Moment hierarchy for the spin-1/2 XYZ model on the J₁–J₂–J₃ square lattice, J = (1, 1, 1), η = 0.8, Δ = 0.4

Spins 1/2 with Pauli matrices X, Y, Z sit on the infinite J₁–J₂–J₃ square lattice. Its 2D cell has one site (A), and A(1,0) is A shifted by (1,0) cells. Each cell's six bonds form three symmetry classes:
class 1, J₁ = 1: A–A(1,0), A–A(0,1) (first neighbours, making a connected net)
class 2, J₂ = 1: A–A(1,1), A–A(1,−1) (second neighbours, making separate nets)
class 3, J₃ = 1: A–A(2,0), A–A(0,2) (third neighbours, making separate nets)
H = Σ J (XᵢXⱼ + η YᵢYⱼ + Δ ZᵢZⱼ) counts each bond once, with η = 0.8 and Δ = 0.4. Bound the ground-state energy per site, e.

Bounds and proved ranges are rounded outwards (lower ends down, upper ends up). Gaps and percentages come from the printed numbers.

Let x₁, x₂, x₃ be the means of ⟨XX⟩ over each class, y₁, y₂, y₃ those of ⟨YY⟩ over each class and z₁, z₂, z₃ those of ⟨ZZ⟩ over each class. Then e = 2x₁ + 2x₂ + 2x₃ + 1.6 y₁ + 1.6 y₂ + 1.6 y₃ + 0.8 z₁ + 0.8 z₂ + 0.8 z₃. One bond splits into blocks with ZZ = −1 and 1, with levels −2.2, 1.4, 0.2, 0.6. Term by term, e ≥ −6 × 2.2 = −13.2000.

Any state bounds e from above. These repeat a unit along the given cell vectors, perhaps with commuting or disjoint gates on top, so that interval arithmetic can evaluate them on the infinite lattice.
optimized unit | repeated by | e ≤
four unentangled spins | (2,−2) (1,1) | −2 + 10⁻⁶
four spins with 24 commuting gates exp(−iθSᶻSᶻ), one a bond, in local axes | (2,−2) (1,1) | −2.3174
one 16-site cluster | (4,0) (0,4) | −2.2267
one 16-site cluster joined by four 4-site gates | (4,0) (0,4) | −2.2959

The matrix ⟨P†Q⟩ over any list of operators is positive semidefinite in every state. A ground state averaged over symmetries keeps its energy, so entries can be equated under translations and 8 point operations, and many vanish or coincide by spin symmetries and time reversal. Optimizing over the remaining entries, or moments, is a semidefinite program, whose dual certificate is verified in interval arithmetic. The list is centred on A, with 1 included, and reach is the sum of an operator's sites' distances from the centre, in bonds. For example, with A, A(1,0), A(1,1), A(2,0) as sites 0 to 3, the matrix's real part includes
P \ Q | X₀ | X₁ | X₂ | iZ₀Y₂ | iZ₀Y₃
X₀ | 1 | x₁ | x₂ | y₂ | y₃
X₁ | x₁ | 1 | x₁ | 0 | 0
X₂ | x₂ | x₁ | 1 | −z₂ | 0
iZ₀Y₂ | y₂ | 0 | −z₂ | 1 | y₂
iZ₀Y₃ | y₃ | 0 | 0 | y₂ | 1

rung | operators added (how many) | moments | e ≥ | relative gap to −2.3174 | seconds
1 | X, Y, Z to reach 1 (39); H's own bond strings to reach 1 (36) | 24 | −2.9976 | 29% | <0.1
2 | X, Y, Z to reach 4 (435); H's own bond strings to reach 2 (126) | 633 | −2.9953 | 29% | 1
3 | other Pauli strings on bonds to reach 2 (252) | 1023 | −2.6198 | 13% | 3
4 | X, Y, Z to reach 5 (663); H's own bond strings to reach 3 (342); other Pauli strings on bonds to reach 3 (684) | 3573 | −2.6012 | 12% | 29

Starting from rung 3's −2.6198, each group of operators is either dropped or extended by one shell, and the extensions' gains were used to choose rung 4:
operators | e ≥ if dropped | next reach (how many) | moments | e ≥ if extended
X, Y, Z | −2.9953 | 5 (663) | 1143 | −2.6076
H's own bond strings | −2.6199 | 3 (342) | 2061 | −2.6198
other Pauli strings on bonds | −2.9953 | 3 (684) | 2415 | −2.6082
Of the extensions that were run, that of X, Y, Z gains most, 0.0122 or 4.0% of that rung's gap.

Rung 4 raises the −13.2000 found by hand to −2.6012, with a separate certificate that isn't printed. So −2.6012 ≤ e ≤ −2.3174, which is 0.3174 to 0.6012 below the unentangled state's −2. Diagonalizing 16 sites with periods (3,2) (2,−4) gives an uncertified −2.0537, which the upper bound rules out for the infinite lattice. Minimizing and maximizing a mean under rung 3 and e ≤ −2.3174 bounds it too.
symmetry-averaged mean | rung 4, uncertified | best trial state | proved range
x₁ | −0.139 | −0.005 | −0.310 to 0.058
x₂ | −0.006 | −0.003 | −0.216 to 0.114
x₃ | −0.711 | −0.891 | not run
y₁ | −0.089 | −0.047 | not run
y₂ | −0.049 | −0.038 | not run
y₃ | −0.268 | −0.138 | not run
z₁ | −0.065 | −0.032 | not run
z₂ | −0.038 | −0.025 | not run
z₃ | −0.198 | −0.144 | −0.551 to 0.084
XX on A–A(2,1) (2 steps) | 0.120 | not run | −0.096 to 0.302
XX on A–A(2,2) (2 steps) | 0.628 | not run | −0.227 to 0.962
XX on A–A(3,2) (3 steps) | −0.312 | not run | −0.545 to 0.224
XX on A–A(4,1) (3 steps) | −0.094 | not run | not run
XX on A–A(4,3) (4 steps) | 0.263 | not run | not run

At other values of Δ, rung 3 and a state with commuting gates, its repeating unit and angles chosen afresh for each row, give these bounds, beside some of the rung's uncertified means:
Δ | e ≥ | e ≤ | relative gap | z₁ | z₂ | z₃ | XX on A–A(2,1)
−0.2 | −2.3400 | −2.1429 | 9.2% | 0.004 | 0.01 | −0.13 | 0.10
0 | −2.4094 | −2.1824 | 10% | −0.03 | −0.02 | −0.16 | 0.11
0.2 | −2.5058 | −2.2428 | 12% | −0.05 | −0.03 | −0.18 | 0.12
0.6 | −2.7526 | −2.4028 | 15% | −0.08 | −0.04 | −0.24 | 0.12
0.8 | −2.9149 | −2.4969 | 17% | −0.09 | −0.05 | −0.32 | 0.11
1.2 | −3.4001 | −2.9392 | 16% | −0.13 | −0.02 | −0.61 | 0.07